A lower bound from overlapping impurity models for a 2×5 ladder in the Hubbard model

The 10 sites have one orbital each, and the 13 bonds are 1–2–3–4–5, 6–7–8–9–10, 1–6, 2–7, 3–8, 4–9 and 5–10. The Hamiltonian is H = −t Σ hᵢⱼ + U Σ nᵢ↑nᵢ↓, where hᵢⱼ = Σσ (c†ᵢσ cⱼσ + h.c.) hops along a bond. Here t = 1 and U = 2, so energies are in units of t.

We bound E₀, the lowest energy of this finite lattice model with nine electrons, by writing H as small impurity models plus free electrons.

Bounds are rounded outwards (lower ones down, upper ones up). Gaps and their percentages come from the printed numbers.

The one-electron levels are ±2.732, ±2, ±1, ±0.732 and 0 (twice), so nine free electrons leave an open shell, with one in the two orbitals at 0. The best determinant found gives −9.035 and a Lanczos vector of spin 1/2 over 52,920 determinants gives E₀ ≤ −9.584. The difference, 0.549, serves as the correlation energy.

Let P be the spin-summed density matrix of free electrons at a temperature τ. For τ = 0.3, the best of seven tried for single sites, the chemical potential is −0.21 and the occupations, each rounded from its full value, are over 1.99, 1.99, 1.87, 1.70, 0.66 (×2), 0.08, 0.03 and under 0.01 (×2). In P, site i is tied to just one other orbital, its bath fᵢ ∝ Σ Pᵢⱼcⱼ over j ≠ i. Since 2n↑n↓ = (n − 1)² + (n − 1), we take from H, for each site, the two-orbital piece (nᵢ − 1)² − vΣσ(c†ᵢσfᵢσ + h.c.) + a(nᵢ − 1) + b(Σσ f†ᵢσfᵢσ − 1), with fᵢ normalized. What remains has no interaction, and the lowest energies of all the parts add up to a lower bound, although the fᵢ overlap. A piece's lowest energy is taken over all electron numbers. Below, fᵢ is row i of 100P, rounded and without its smallest entries, for the first of the equivalent sites; v, a and b are tuned; and the slack is the piece's mean in the symmetry-averaged trial state less its bound.

sites | fᵢ ∝ | v | a | b | energy ≥ | slack
1, 5, 6, 10 | 57c₆ + 51c₂ − 27c₈ + 10c₇ − 7c₉ + 7c₁₀ + 6c₅ | 0.32 | 0.08 | −0.23 | −0.3266 | 0.116
2, 4, 7, 9 | 52c₃ + 51c₁ + 30c₇ − 20c₉ + 10c₆ − 7c₁₀ + 6c₄ + 3c₈ | 0.31 | 0.12 | −0.25 | −0.3170 | 0.126
3, 8 | 52c₂ + 52c₄ + 37c₈ − 27c₆ − 27c₁₀ + 3c₇ + 3c₉ | 0.54 | 0.64 | 0.43 | −0.7041 | 0.065

The 10 pieces add up to at least −3.9826. H's one-body matrix less theirs has eigenvalues e = −2.0211, −0.8039, −0.2665, −0.2629, −0.2614, −0.2599, −0.2510, −0.2177, 1.4984 and 1.8259, and the remainder is Σ e(n − 1) over those orbitals, plus (U/2)(9 − 10) = −1. With 9 electrons Σ e(n − 1) is at least −5.951, so E₀ ≥ −1 − 5.951 − 3.9826 = −10.9336. The 10 pieces' slacks add up to 1.098, which is 81% of the 1.3496 between this and the upper bound.

With P unrounded, τ sets how far the baths reach. A piece can also be a bond with its baths (orthogonalized to it and each other), any one-body terms and tuned shares of U. Each bound is found and verified in about 0.07 s for sites and 0.5 s for bonds, and gaps are shares of the correlation energy.

τ | neighbours' share of Σ Pᵢⱼ², i ≠ j | E₀ ≥ from 10 sites | gap | E₀ ≥ from 13 bonds | gap
0.1 | 82% | −10.959 | 250% | −10.457 | 159%
0.2 | 83% | −10.929 | 245% | −10.450 | 158%
0.3 | 87% | −10.924 | 244% | −10.416 | 152%
0.5 | 92% | −11.026 | 263% | −10.353 | 140%
0.7 | 96% | −11.157 | 287% | −10.323 | 135%
1 | 98% | −11.311 | 315% | −10.310 | 132%
2 | 99.7% | −11.475 | 344% | −10.363 | 142%

At τ = 1, the 22 connected triples with their baths (up to six orbitals, 23 s) give E₀ ≥ −10.066, a gap of 88%. Without baths, the bounds and gaps are −12.929 (609%) for sites, −12.224 (481%) for bonds, −11.604 (368%) for triples and −10.719 (207%) for connected sets of four. At best, −10.066 ≤ E₀ ≤ −9.584. At other U, the best of those temperatures give:

U | best determinant | E₀ ≤ | τ | E₀ ≥ from sites | gap | τ | E₀ ≥ from bonds | gap
0.5 | −11.9326 | −11.9696 | 0.1 | −12.2460 | 747% | 0.1 | −12.1406 | 462%
1 | −10.947 | −11.093 | 0.1 | −11.661 | 389% | 0.1 | −11.470 | 258%
4 | −6.218 | −7.442 | 0.7 | −9.870 | 198% | 1 | −8.566 | 92%
8 | −4.125 | −5.332 | 2 | −8.609 | 271% | 2 | −7.002 | 138%